Weighted cluster bounds for the t–J model on a chain with four-rings and five sites per cell at n = 1/2

Spin-½ electrons move on an infinite one-dimensional lattice with sites A, B, C, D and E in each cell, and the operators c are projected so that no site is doubly occupied. Each cell's bonds, with the far end's cell offset in brackets, are of four types:
  α: A–C, B–D
  β: A–D
  γ: B–C
  δ: B–E, E–C(1)
Coordination numbers are 2 for A, D and E, and 3 for B and C.

  H = Σ_bonds [−t T_ij + J(S_i·S_j − (1/4) n_i n_j)],

with T_ij = Σ_σ (c†_iσ c_jσ + h.c.), n_i = n_i↑ + n_i↓ and S_i the spin at i. Here t = 1 and J = 1.5. There are n = 1/2 electrons per site, or 5/2 per cell, and e is the ground-state energy per site. How well do clusters of 2 to 10 sites bound e from below?

Bounds are rounded outwards (lower ones down, upper ones up), and levels are rounded down unless marked “about”. Unless stated otherwise, gaps and percentages come from the printed numbers.

Single bonds. Sharing each site's terms equally among its bonds writes H − μ Σ n_i, with μ = −1.5, as a sum of two-site operators h.
  α, 2 per cell (1 = A, 2 = C): h = −T_12 + 1.5 S_1·S_2 − 0.375 n_1 n_2 + 0.75 n_1 + 0.5 n_2. With N = 0 to 2 electrons the lowest levels are 0, 0.625 − 0.125√65 ≥ −0.3828 and −0.25.
  β, 1 per cell (1 = A, 2 = D): h = −T_12 + 1.5 S_1·S_2 − 0.375 n_1 n_2 + 0.75(n_1 + n_2). The levels are 0, −0.25 and 0.
  γ, 1 per cell (1 = B, 2 = C): h = −T_12 + 1.5 S_1·S_2 − 0.375 n_1 n_2 + 0.5(n_1 + n_2). The levels are 0, −0.5 and −0.5.
  δ, 2 per cell (1 = B, 2 = E): h = −T_12 + 1.5 S_1·S_2 − 0.375 n_1 n_2 + 0.5 n_1 + 0.75 n_2. The levels are 0, 0.625 − 0.125√65 ≥ −0.3828 and −0.25.
A cell has ⟨Σ n_i⟩ = 2.5, so e ≥ [2 × (−0.3828) − 0.25 − 0.5 + 2 × (−0.3828) − 1.5 × 2.5]/5 ≥ −1.2063.

Upper bounds come from trial states. Uncorrelated sites, filled at random, have energy −0.1125. A Fermi sea with one fixed spin direction on each site in a doubled cell (a net spin of 0.05 per site, densities that differ by up to 0.28 on equivalent sites) gives e ≤ −0.6612. Matrix-product states of bond dimension 16, 40 and 100 give e ≤ −0.9291, −0.9330 and −0.9335. A gap is the distance from a lower bound to −0.9335, relative to the energy −0.1125 + 0.9335 = 0.8210 gained over the uncorrelated sites.

Anderson's clusters. Averaging a ground state over the lattice's symmetries keeps its energy and gives equivalent terms equal means. The equivalent sites are A ~ D and B ~ C. So if a cluster operator h has the same total coefficient, for each type of term, as one cell of H − μ Σ n_i, then 5e − 2.5μ = ⟨h⟩, which is at least the lowest level λ of h over all sectors of particle number and Sᶻ. Each bound has its own best μ, and a cluster's means refer to a mixture of the lowest states of h with the right density. Several clusters (I, II, …) may share h, and then their λ add. In equal sharing, each of them counts once for every symmetric copy that it has per cell. The table gives the lower bound on e when each total is shared equally, and when the shares are optimized. Sites are named by position, so B1 is site B of cell 1.
row | sites | shape | bonds | largest sector | equal weights | optimized | gap | seconds
(a) | A0 B0 D0; B0 C0 E0; A0 B0 C0 | path; path; path | 1α 1β; 1γ 1δ; 1α 1γ | 6 | −1.1813 | −1.1240 | 23% | 0.1
(b) | A0 B0 D0; B0 C0 E0; B0 E0 C1 | path; path; path | 1α 1β; 1γ 1δ; 2δ | 6 | −1.1816 | −1.1217 | 23% | <0.1
(c) | B0 C0 D0 E0; A0 B0 C0 D0; B0 D0 E0 C1 | star; 4-ring; path | 1α 1γ 1δ; 2α 1β 1γ; 1α 2δ | 12 | −1.1602 | −1.1018 | 20% | 0.2
(d) | A0 B0 C0 D0 E0; A0 B0 D0 E0 C1 | 4-ring, one dangling site; path | 2α 1β 1γ 1δ; 1α 1β 2δ | 30 | −1.0574 | −0.9968 | 7.7% | 0.3
(e) | A0 B0 C0 D0 E0; B0 C0 D0 E0 C1 | 4-ring, one dangling site; tree | 2α 1β 1γ 1δ; 1α 1γ 2δ | 30 | −1.0434 | −0.9944 | 7.4% | 0.3
(f) | A0 B0 C0 D0 E0 C1 | 4-ring, two dangling sites | 2α 1β 1γ 2δ | 90 | −1.0156 | −0.9807 | 5.7% | 0.1
(g) | A0 B0 C0 D0 E0 A1 C1 | 4-ring, three dangling sites | 3α 1β 1γ 2δ | 210 | −1.0153 | −0.9803 | 5.7% | 0.3
(h) | B0 E0 A1 B1 C1 D1 E1 | 4-ring, three dangling sites | 2α 1β 1γ 3δ | 210 | −0.9860 | −0.9543 | 2.5% | 0.2
(i) | A0 B0 C0 D0 E0 A1 C1 D1 | 4-ring, four dangling sites | 3α 2β 1γ 2δ | 560 | −1.0232 | −0.9803 | 5.7% | 1
(j) | B0 E0 A1 B1 C1 D1 E1 C2 | 4-ring, four dangling sites | 2α 1β 1γ 4δ | 560 | −1.0018 | −0.9534 | 2.4% | 0.3
(k) | A0 B0 C0 D0 E0 A1 B1 C1 D1 | two 4-rings | 4α 2β 2γ 2δ | 1680 | −0.9823 | −0.9653 | 3.9% | 0.7
(l) | A0 B0 C0 D0 E0 A1 B1 C1 D1 E1 | two 4-rings, one dangling site | 4α 2β 2γ 3δ | 4200 | −0.9686 | −0.9459 | 1.5% | 16
With equal weights (i) and (j) each lose to some smaller cluster. Optimized, (h) with 7 sites beats every equal-weight row.

Number the sites as listed, from 1. Row (b) has bonds α 23, β 13 in I, γ 12, δ 13 in II and δ 12 23 in III. Its optimized weights, at μ = −1.79, round to
  h on I = −2 T_23 − T_13 + 3 S_2·S_3 + 1.5 S_1·S_3 − 0.75 n_2 n_3 − 0.375 n_1 n_3 + 0.74 n_1 + 2.84 n_3 + 0.91 n_2.
  h on II = −T_12 − 0.94 T_13 + 1.5 S_1·S_2 + 1.47 S_1·S_3 − 0.375 n_1 n_2 − 0.33 n_1 n_3 + 1.23 n_1 + 0.74 n_2 + 0.88 n_3.
  h on III = −1.06(T_12 + T_23)/2 + 1.53(S_1·S_2 + S_2·S_3)/2 − 0.42(n_1 n_2 + n_2 n_3)/2 + 0.7(n_1 + n_3)/2 + 0.91 n_2.
With 0, 1, 2, … electrons the lowest levels are about 0.00, −0.587, −0.592, 0.94 on I; 0.00, −0.373, −0.375, 0.66 on II; 0.00, −0.170, −0.170, 0.42 on III. The proved minima give e ≥ [−0.5921 − 0.3753 − 0.1702 − 1.79 × 2.5]/5 ≥ −1.1226. A separate certificate, not shown, has less rounded coefficients, and its own minima over all particle numbers give −1.1217.

Row (f) has bonds α 13 24, β 14, γ 23, δ 25 56. Its optimized weights, at μ = −0.83, round to
  h = −0.4 T_13 − 1.6 T_24 − T_14 − T_23 − 1.58 T_25 − 0.42 T_56 + 0.38 S_1·S_3 + 2.62 S_2·S_4 + 1.5 S_1·S_4 + 1.5 S_2·S_3 + 2.24 S_2·S_5 + 0.76 S_5·S_6 − 0.05 n_1 n_3 − 0.7 n_2 n_4 − 0.375 n_1 n_4 − 0.375 n_2 n_3 − 0.4 n_2 n_5 − 0.35 n_5 n_6 + 0.37 n_1 + 1.29 n_4 + 1.41 n_2 − 0.11 n_3 + 0.36 n_6 + 0.83 n_5.
The levels are about 0.00, −1.62, −2.834, −2.828, −2.825, −2.58, −2.08. The proved minimum gives e ≥ [−2.8336 − 0.83 × 2.5]/5 ≥ −0.9818. A separate certificate with less rounded coefficients gives −0.9807.

Row (j) has bonds α 35 46, β 36, γ 45, δ 12 25 47 78. In its certificate, at μ = −0.83, h is the sum over rows of the coefficient times the average of the operators.
operators | equal share | mean at equal shares (uncertified) | optimized coefficient, rounded
T_ij on δ bonds, total −2:
  T_12, T_78 | 1/2 | 0.87 | −0.18
  T_25, T_47 | 1/2 | 0.33 | −1.82
S_i·S_j on δ bonds, total 3:
  S_1·S_2, S_7·S_8 | 1/2 | −0.03 | 0.18
  S_2·S_5, S_4·S_7 | 1/2 | −0.08 | 2.82
n_i n_j on δ bonds, total −0.75:
  n_1 n_2, n_7 n_8 | 1/2 | 0.05 | −0.1
  n_2 n_5, n_4 n_7 | 1/2 | 0.32 | −0.65
n_i on B and C, total 1.66:
  n_1, n_8 | 1/2 | 0.41 | 0.01
  n_4, n_5 | 1/2 | 0.59 | 1.65
The terms that leave no choice add −2(T_35 + T_46)/2 − T_36 − T_45 + 3(S_3·S_5 + S_4·S_6)/2 − 0.75(n_3 n_5 + n_4 n_6)/2 + 1.5 S_3·S_6 − 0.375 n_3 n_6 + 1.5 S_4·S_5 − 0.375 n_4 n_5 + 1.66(n_3 + n_6)/2 + 0.83(n_2 + n_7)/2.
The levels are about 0.00, −1.42, −2.54, −2.63, −2.692, −2.691, −2.64, −2.23, −2.00. The proved minimum gives e ≥ [−2.6917 − 0.83 × 2.5]/5 ≥ −0.9534. Equal weights let ⟨T_12⟩ exceed ⟨T_25⟩ by 0.54, and the optimum brings both to about 0.57.

Reweighting (j) gains 0.0484, or 71% of its gap at equal weights. By the unrounded bounds of separate runs, reweighting only T_ij gives 38% of that gain, only n_i n_j gives 36%, only n_i gives 14% and only S_i·S_j gives 2%. Reweighting all but T_ij gives 86%, all but n_i n_j gives over 99%, all but n_i gives 90% and all but S_i·S_j gives 69%.

The gap 0.0199 of (j) splits among the terms of H by the difference of their uncertified means:
term | coefficient per site | mean in the bound | in the best trial state | part of the gap
T_ij on α bonds | −0.4 | 0.6128 | 0.6099 | 0.0012
T_ij on β bonds | −0.2 | 0.5720 | 0.6020 | −0.0060
T_ij on γ bonds | −0.2 | 0.4648 | 0.4897 | −0.0050
T_ij on δ bonds | −0.4 | 0.5701 | 0.5114 | 0.0235
S_i·S_j on α bonds | 0.6 | −0.1229 | −0.1209 | 0.0012
n_i n_j on α bonds | −0.15 | 0.1801 | 0.1836 | −0.0005
S_i·S_j on β bonds | 0.3 | −0.0708 | −0.0742 | −0.0010
n_i n_j on β bonds | −0.075 | 0.1352 | 0.1327 | 0.0002
S_i·S_j on γ bonds | 0.3 | −0.0832 | −0.0918 | −0.0026
n_i n_j on γ bonds | −0.075 | 0.2717 | 0.2649 | 0.0005
S_i·S_j on δ bonds | 0.6 | −0.1039 | −0.0881 | 0.0095
n_i n_j on δ bonds | −0.15 | 0.2203 | 0.2273 | −0.0011

Result: −0.9459 ≤ e ≤ −0.9335, a gap of 1.5%. The lower bound comes from row (l), by a separate certificate that is not shown. The best mean-field energy found, −0.6612, is too high by 0.2723 to 0.2847.